Is the CCSD density matrix that of any state? Protonated hydrogen cyanide (HCNH⁺) with C–N at 1.4 Å, (10e, 10o)

The model geometry is linear, with these bond lengths in Å: C–N 1.14; C–H1 1.10; N–H2 1.02. From there C–N is set to 1.4 Å, the pieces moving rigidly. H is the Coulomb Hamiltonian of 10 electrons in the 10 natural orbitals of a ¹A₁ CASSCF/cc-pVDZ solution, with 2 inner orbitals (2 a₁) kept full. This finite model is defined by its integrals in double precision, and its lower bounds say nothing about the continuum.

Orbitals (C2v labels; main atomic weights):
1 (a₁): σ(N–H2); N 2s 53%, H2 1s 27%
2 (a₁): σ(C–H1); C 2s 43%, H1 1s 34%
3 (a₁): σ(C–N); N 2p 45%, C 2p 28%
4 (b₁), 5 (b₂): π(C–N); N 2p 62%, C 2p 38%
6 (b₁), 7 (b₂): π*(C–N); C 2p 61%, N 2p 37%
8 (a₁): σ*(C–N); C 2s 36%, N 2s 23%, C 2p 15%
9 (a₁): σ*(C–H1, N–H2); H2 1s 40%, H1 1s 20%, N 2s 11%
10 (a₁): σ*(C–N, C–H, N–H); H1 1s 33%, C 2p 24%, H2 1s 21%

The determinant Φ with occupations |2222200000⟩ lies at −93.0186 hartree. E is H's lowest singlet eigenvalue, in millihartree (mEh) from there, and −E will be called the correlation energy. Which positivity conditions do the CCSD moments break, and does that take the CCSD energy below E?

Energy bounds are rounded outwards (lower ones down, upper ones up), and the Hartree–Fock, MP2, CCSD and CCSD(T) energies towards E. The bounds' gaps, and the percentages that follow, come from the printed numbers.

⟨H⟩ is linear in the one- and two-electron density matrices (the moments), so its minimum under conditions that every state obeys is a lower bound, here certified in interval arithmetic. The minimizing moments are called the optimum. With annihilators a, occupations n = a†a and their total N, ⟨B†B⟩ ≥ 0 for any linear combination B of monomials aa (D), a†a† (Q) or a†a (G). For aaa (T1) or a†aa (T2), the three-electron terms cancel in ⟨B†B + BB†⟩ ≥ 0. The moments are spin-invariant, and obey the sum rules ⟨X(N − 10)⟩ = ⟨XS_z⟩ = 0 for X = 1 or a†a.

Full CI (5,180 ¹A₁ functions) gives a state Ψ with the leading weights |2222200000⟩ 0.853, |2221111000⟩ 0.029, |2220220000⟩ 0.028, |2222002000⟩ 0.028, |2211210100⟩ 0.0087, |2212101100⟩ 0.0087. Ψ proves E ≤ −229.47 and is numerically exact, so a lower bound's gap to that is its own slack. MP2, CCSD (iterated from the CISD amplitudes) and CCSD(T) are floating-point values for the same H, on the restricted Hartree–Fock solution that Φ relaxes to. Its HOMO–LUMO gap is 0.64 hartree. In mEh from Φ, it lies at −1.03, MP2 at −228.85, CCSD at −222.57 and CCSD(T) at −225.68.

The CCSD moments are symmetrized matrix elements between its left (Λ) and right states. They obey the sum rules and give its energy, but since the two states differ, squares need not be positive. Like the optima, they are uncertified. In this selection, n with no arrow counts both spins, and S is an orbital's spin.
rounded mean of | Ψ | CCSD | DQG+T1+T2 | DQG
n₁ | 1.980 | 1.981 | 1.980 | 1.971
n₂ | 1.977 | 1.978 | 1.976 | 1.966
n₃ | 1.962 | 1.965 | 1.961 | 1.957
n₄, n₅ | 1.881 | 1.891 | 1.876 | 1.860
n₆, n₇ | 0.119 | 0.108 | 0.124 | 0.139
n₈ | 0.045 | 0.042 | 0.047 | 0.056
n₉ | 0.020 | 0.019 | 0.020 | 0.030
n₁₀ | 0.015 | 0.015 | 0.016 | 0.022
a†₆↑a†₆↓a₄↓a₄↑ | −0.174 | −0.171 | −0.176 | −0.177
a†₈↑a†₈↓a₃↓a₃↑ | −0.061 | −0.060 | −0.062 | −0.061
a†₉↑a†₉↓a₁↓a₁↑ | −0.041 | −0.041 | −0.041 | −0.046
S₄·S₆ | −0.018 | −0.014 | −0.017 | −0.021
S₄·S₅ | −0.017 | −0.018 | −0.019 | −0.026

An eigenvalue is the least value of a condition's mean square over B with coefficients of norm 1. For the CCSD moments:
condition | eigenvalue | its operator B
D | −0.0010 | 0.70 a₇↓a₆↑ − 0.70 a₇↑a₆↓ + 0.12 a₅↓a₄↑ − 0.12 a₅↑a₄↓
Q | −0.00099 | 0.70 a†₄↑a†₅↓ − 0.70 a†₄↓a†₅↑ + 0.12 a†₆↑a†₇↓ − 0.12 a†₆↓a†₇↑
G | −0.00072 | 0.50 a†₄↑a₇↑ − 0.50 a†₄↓a₇↓ + 0.50 a†₅↑a₆↑ − 0.50 a†₅↓a₆↓ + …
T1 | above −10⁻⁵ | –
T2 | −0.0011 | 0.49 n₇↑a₅↑ + 0.38 n₇↓a₅↑ + 0.30 a†₆↑a₇↑a₄↑ − 0.25 a†₅↓a₇↓a₇↑ + 0.24 a†₆↓a₇↓a₄↑ + …

CCSD violates D, for example on orbitals 4, 5 [π(C–N)] and 6, 7 [π*(C–N)]. Take B₁ = a₅↓a₄↑, B₂ = a₅↑a₄↓ and B₃ = a₇↓a₆↑.
rounded mean of | Ψ | CCSD
B₁†B₁ = n₄↑n₅↓ | 0.8998 | 0.9045
B₂†B₂ = n₄↓n₅↑ | 0.8998 | 0.9045
B₃†B₃ = n₆↑n₇↓ | 0.0184 | 0.0130
B₁†B₂ = a†₄↑a†₅↓a₅↑a₄↓ | −0.0112 | −0.0120
B₁†B₃ = a†₄↑a†₅↓a₇↓a₆↑ | −0.1012 | −0.0938
B₂†B₃ = a†₄↓a†₅↑a₇↓a₆↑ | 0.0569 | 0.0609
For B = 2B₁ − B₂ + 17B₃, the last column gives ⟨B†B⟩ = 4×0.9045 + 0.9045 + 289×0.0130 + 4×0.0120 − 68×0.0938 − 34×0.0609 = −0.1215, against 1.0452 in Ψ.

CCSD violates Q, for example on orbitals 4, 5 [π(C–N)] and 6, 7 [π*(C–N)]. Take B₁ = a†₆↑a†₇↓, B₂ = a†₆↓a†₇↑ and B₃ = a†₄↑a†₅↓.
rounded mean of | Ψ | CCSD
B₁†B₁ = (1−n₆↑)(1−n₇↓) = 1 − n₆↑ − n₇↓ + n₆↑n₇↓ | 0.8996 | 0.9046
B₂†B₂ = (1−n₆↓)(1−n₇↑) = 1 − n₆↓ − n₇↑ + n₆↓n₇↑ | 0.8996 | 0.9046
B₃†B₃ = (1−n₄↑)(1−n₅↓) = 1 − n₄↑ − n₅↓ + n₄↑n₅↓ | 0.0183 | 0.0130
B₁†B₂ = a₇↓a₆↑a†₆↓a†₇↑ = a†₆↓a†₇↑a₇↓a₆↑ | −0.0112 | −0.0120
B₁†B₃ = a₇↓a₆↑a†₄↑a†₅↓ = a†₄↑a†₅↓a₇↓a₆↑ | −0.1012 | −0.0938
B₂†B₃ = a₇↑a₆↓a†₄↑a†₅↓ = a†₄↑a†₅↓a₇↑a₆↓ | 0.0569 | 0.0609
For B = 2B₁ − B₂ + 17B₃, the last column gives ⟨B†B⟩ = 4×0.9046 + 0.9046 + 289×0.0130 + 4×0.0120 − 68×0.0938 − 34×0.0609 = −0.1210, against 1.0153 in Ψ.

CCSD violates G, for example on orbitals 4, 5 [π(C–N)] and 6, 7 [π*(C–N)]. Take B₁ = a†₆↑a₅↓ and B₂ = a†₄↑a₇↓.
rounded mean of | Ψ | CCSD
B₁†B₁ = n₅↓(1−n₆↑) = n₅↓ − n₅↓n₆↑ | 0.8967 | 0.9009
B₂†B₂ = (1−n₄↑)n₇↓ = n₇↓ − n₄↑n₇↓ | 0.0154 | 0.0094
B₁†B₂ = a†₅↓a₆↑a†₄↑a₇↓ = −a†₄↑a†₅↓a₇↓a₆↑ | 0.1012 | 0.0938
In the last column the cross term's size exceeds the Cauchy–Schwarz limit √(0.9009×0.0094) = 0.0920. For B = B₁ − 9B₂, ⟨B†B⟩ = 0.9009 + 81×0.0094 − 18×0.0938 = −0.0261, against 0.3225 in Ψ.

The lower bounds L are:
conditions | L | gap over −E | seconds
DQ | −3688.01 | 1507% | 0.6
DQG | −267.27 | 16% | 0.8
DQG+T1 | −245.88 | 7.2% | 2.0
DQG+T1+T2 | −232.32 | 1.2% | 15
Each comes with an identity ⟨H⟩ − L = a sum of squares, which holds for any moments that obey the sum rules. Split by condition, the certificates found give, in mEh:
certificate | moments | D | Q | G | T1 | T2 | rounding | ⟨H⟩ − L
DQ | Ψ | 1754.95 | 1703.58 | – | – | – | 0.01 | 3458.54
DQ | CCSD | 1758.14 | 1707.30 | – | – | – | 0.00 | 3465.44
DQG | Ψ | 3.37 | 6.47 | 27.95 | – | – | 0.01 | 37.80
DQG | CCSD | 3.23 | 6.59 | 34.87 | – | – | 0.01 | 44.70
DQG+T1 | Ψ | 0.37 | 0.58 | 6.66 | 8.79 | – | 0.01 | 16.41
DQG+T1 | CCSD | 0.33 | 0.27 | 14.79 | 7.92 | – | 0.00 | 23.31
DQG+T1+T2 | Ψ | 0.02 | 0.05 | 0.96 | 0.02 | 1.80 | 0.00 | 2.85
DQG+T1+T2 | CCSD | 0.03 | 0.01 | 5.13 | 0.02 | 4.54 | 0.02 | 9.75

CCSD is at least 6.90 mEh above E (about 3.0% of −E), although no state has its moments. CCSD(T) is at least 3.79 mEh above E (about 1.7% of −E). MP2 is at least 0.62 mEh above E (about 0.27% of −E).